Periodic minorants for the fluxonium potential 0.25φ² + 6 cos φ + 3 cos 2φ

A Josephson junction shunted by an inductor, at half a flux quantum, has H = 4n² + V in units of its charging energy, with V = 0.25φ² + 6 cos φ + 3 cos 2φ. Here n = −i d/dφ, and φ runs over the whole line. Bound the two lowest levels, E₀ and E₁.

Bounds, including those on π² and E₁ − E₀, are rounded outwards (lower ones down, upper ones up). Gaps come from the printed numbers.

Replacing the cosines by −9 leaves an oscillator of frequency 2, so E₀ ≥ −8.00 and E₁ ≥ −6.00. To do better, take a whole number M, put z = cos(φ/M), and keep the first J of the positive terms in φ² = M²[2(1 − z) + (1/3)(1 − z)² + (4/45)(1 − z)³ + …], for |φ| ≤ πM. Neumann cuts at ±πM only lower the levels, so in each parity the lesser of the inner level and the least V outside is a lower bound. With M = 3, V > 13.05 outside, as π² > 9.8, and J = 1 gives V ≥ 96z⁶ − 144z⁴ + 24z³ + 54z² − 22.5z + 1.5 inside. The inner problem's lowest even and odd states ψ have the sign of a factor G, so μₜ = ∫zᵗGψ dφ are moments of a positive measure (Handy and Bessis). Write (H − E)Gh(z) = GR, with primes for d/dz. Then ∫GRψ dφ = 0 is their recursion.
For E₀, with G = 1 and μ₀ = 1:
  R = ((4/9)z² − 4/9)h″ + (4/9)zh′ + (96z⁶ − 144z⁴ + 24z³ + 54z² − 22.5z + 1.5 − E)h
  96μₜ₊₆ − 144μₜ₊₄ + 24μₜ₊₃ + 54μₜ₊₂ − 22.5μₜ₊₁ + [(1/18)(8t² + 27) − E]μₜ − (4/9)t(t − 1)μₜ₋₂ = 0
  μ₆ = (−3 + 2E + 45μ₁ − 108μ₂ − 48μ₃ + 288μ₄)/192
  μ₇ = (−35μ₁ + 18Eμ₁ + 405μ₂ − 972μ₃ − 432μ₄ + 2592μ₅)/1728
  μ₈ = (−49 + 54E + 1215μ₁ − 3034μ₂ + 36Eμ₂ − 486μ₃ + 5832μ₄ − 864μ₅)/3456
At E = −0.9,
  h = z⁸ − z⁷ − 1.6z⁶ + z⁵ + z⁴ − 0.7z³ + 0.06z² + 0.206z + 0.096
  h′ = 8z⁷ − 7z⁶ − 9.6z⁵ + 5z⁴ + 4z³ − 2.1z² + 0.12z + 0.206
  h″ = 56z⁶ − 42z⁵ − 48z⁴ + 20z³ + 12z² − 4.2z + 0.12
  R = 96z¹⁴ − 96z¹³ − 297.6z¹² + 264z¹¹ + 356.4z¹⁰ − 326.1z⁹ − (66283/450)z⁸ + (236698/1125)z⁷ − (87869/2250)z⁶ − (126779/2250)z⁵ + (36859/900)z⁴ − (5809/4500)z³ − (13601/3000)z² + (1646/5625)z + 332/1875
R is positive for −1 < z < 1, with minimum 0.0012 at z ≈ 0.375. As h > 0 too, the local energy E + R/h exceeds E, and E₀ > −0.9 (Barta).
For E₁, with G = sin(φ/6) and μ₀ = 1:
  R = ((4/9)z² − 4/9)h″ + ((8/9)z + 4/9)h′ + (96z⁶ − 144z⁴ + 24z³ + 54z² − 22.5z + 29/18 − E)h
  96μₜ₊₆ − 144μₜ₊₄ + 24μₜ₊₃ + 54μₜ₊₂ − 22.5μₜ₊₁ + [(1/18)(8t² + 8t + 29) − E]μₜ + (4/9)tμₜ₋₁ − (4/9)t(t − 1)μₜ₋₂ = 0
  μ₆ = (−29 + 18E + 405μ₁ − 972μ₂ − 432μ₃ + 2592μ₄)/1728
  μ₇ = (−8 − 45μ₁ + 18Eμ₁ + 405μ₂ − 972μ₃ − 432μ₄ + 2592μ₅)/1728
  μ₈ = (−55 + 54E + 1183μ₁ − 3070μ₂ + 36Eμ₂ − 486μ₃ + 5832μ₄ − 864μ₅)/3456
At E = −1,
  h = −z⁶ + 1.4z⁴ − 0.5z³ + 0.1z² + 0.21z + 0.114
  h′ = −6z⁵ + 5.6z³ − 1.5z² + 0.2z + 0.21
  h″ = −30z⁴ + 16.8z² − 3z + 0.2
  R = −96z¹² + 278.4z¹⁰ − 72z⁹ − 246z⁸ + 148.26z⁷ + (87449/2250)z⁶ − (13351/150)z⁵ + (52061/1500)z⁴ + (7757/750)z³ − (55571/9000)z² − (367/900)z + 2719/9000
R is positive for −1 < z < 1, with minimum 0.0095 at z ≈ 0.325. Also h > 0, so E₁ > −1.

The table has the best bounds found for other M and J too, each with an exactly checked h. Diagonalization guides the choice of M, E and the highest moment, and the times leave out the lower orders run first. The gap is from E₀'s lower bound to its best upper bound, which is given below, relative to E₁ − E₀ ≈ 0.148.

M | J | highest moment in either parity | E₀ ≥ | E₁ ≥ | gap | seconds
3 | 1 | 24 | −0.35 | −0.22 | 1.2 | 0.6
3 | 2 | 32 | −0.206 | −0.062 | 0.20 | 0.9
4 | 1 | 32 | −0.270 | −0.14 | 0.63 | 1
4 | 3 | 40 | −0.1784 | −0.0309 | 0.0098 | 2
5 | 4 | 56 | −0.177001 | −0.029357 | 3.2×10⁻⁴ | 7
6 | 8 | 64 | −0.176953012 | −0.02930154 | 4.1×10⁻⁷ | 13

For M = 4 and J = 3 the potential is (17280z⁸ − 34560z⁶ + 23760z⁴ − 16z³ − 6372z² − 528z + 841)/45. Moments up to z⁸, z¹², z¹⁶, z²⁰, z²⁴, z³² and z⁴⁰ give E₀ ≥ −3.5, −2.1, −0.93, −0.248, −0.211, −0.1789 and −0.1784.

From above, a Gaussian of variance v, and φ times it, have the energies
  1/v + 0.25v + 6 exp(−0.5v) + 3 exp(−2v)
  3/v + 0.75v + 6(1 − v) exp(−0.5v) + 3(1 − 4v) exp(−2v)

oscillator states of each parity | v | E₀ ≤ | E₁ ≤
1 | 4 | 2.07 | 1.30
4 | 1.4 | −0.155 | 0.007
12 | 0.6 | −0.1769495 | −0.0292978
45 | 0.8 | −0.176952951 | −0.02930065

So the best bounds put the transition energy E₁ − E₀ in [0.147651411, 0.147652362].